14 electrons in a two-dimensional parabolic dot

N = 14 electrons have H = Σ½(pᵢ² + rᵢ²) + ΣV(rᵢⱼ) on ℝ², in oscillator units, with V = 0.5/r for each of 91 pair distances r. The ratio of the oscillator length to the effective Bohr radius is thus 0.5. E is the ground-state energy.

Bounds are rounded outwards (lower ones down, upper ones up), and the constants in the tangent bound in the safe direction. Gaps come from the printed numbers.

Filling shells gives 2 × 1 + 4 × 2 + 6 × 3 + 2 × 4 = 36 for V = 0, of which 35 is internal. Keeping fractions x of the internal kinetic energy and y of the trap leaves 35√(xy).

Tangent: convexity in r² gives 1/r ≥ 3/(2 × 2.6) − r²/(2 × 2.6³). Over 91 pairs that uses 14 × 0.5/2.6³ ≤ 0.39828 of the trap, so E ≥ 1 + 35√0.60172 + 68.25/2.6, at least 54.39.

Pairs: give them 0.1 of the kinetic energy and 0.47 of the trap, as 0.2p²/14 + 0.47r²/28 + 0.5/r each. Its levels are certified to be at least 0.3315 if even and 0.3339 if odd, and the Young diagram [2⁷] allows the most even pairs, (91 − 35)/2 = 28. So E ≥ 1 + 35√(0.9 × 0.53) + 28 × 0.3315 + 63 × 0.3339 ≥ 55.49. Giving them everything, as Hall and Post do, yields 50.33.

Onsager: centre a countercharge 14 on the centre of mass, ρ = 0, with surface density ∝ √(3.45² − ρ²). In the plane its potential is at least 10.5π(1 − ρ²/23.805)/3.45, and its self-energy is 58.8π/3.45. Spreading each electron on a sphere of radius 3.45/√42 costs at most √42/3.45. As field energy is positive, ΣV + 0.40165 × ½Σρᵢ² ≥ 0.5 × (80.315 − 26.299) up to rounding, so E ≥ 1 + 35√0.59835 + 27.008, at least 55.08.

From above, average the C(8, 2) determinants of least quanta at internal frequency Ω. By relative quanta q, with 1/r in units of √(πΩ/2):
q | pairs | ⟨1/r⟩ | product
0 | 817/64 | 1 | 12.766
1 | 8907/224 | 1/2 | 19.882
2 | 4917/448 | 1/2 | 5.488
3 | 2337/112 | 3/8 | 7.825
4 | 1585/448 | 3/8 | 1.327
5 | 675/224 | 5/16 | 0.942
6 | 5/64 | 5/16 | 0.024
The sum is 48.254, so the energy is 1 + 17.5(Ω + 1/Ω) + 30.239√Ω, and Ω = 0.7 gives E ≤ 63.55.

Relative to the shift 63.55 − 36, the gaps are 33% for the tangent, 29% for pairs and 31% for Onsager, so 55.49 ≤ E ≤ 63.55.

For other N:
N | free | tangent point | tangent bound | radius | Onsager | Ω | upper
7 | 13 | 2.2 | 17.99 | 3.05 | 17.20 | 0.75 | 20.53
13 | 32 | 2.55 | 48.11 | 3.4 | 48.41 | 0.7 | 56.10
15 | 40 | 2.65 | 60.85 | 3.5 | 61.96 | 0.7 | 71.24
28 | 100 | 3.15 | 164.55 | 4.05 | 176.39 | 0.65 | 197.06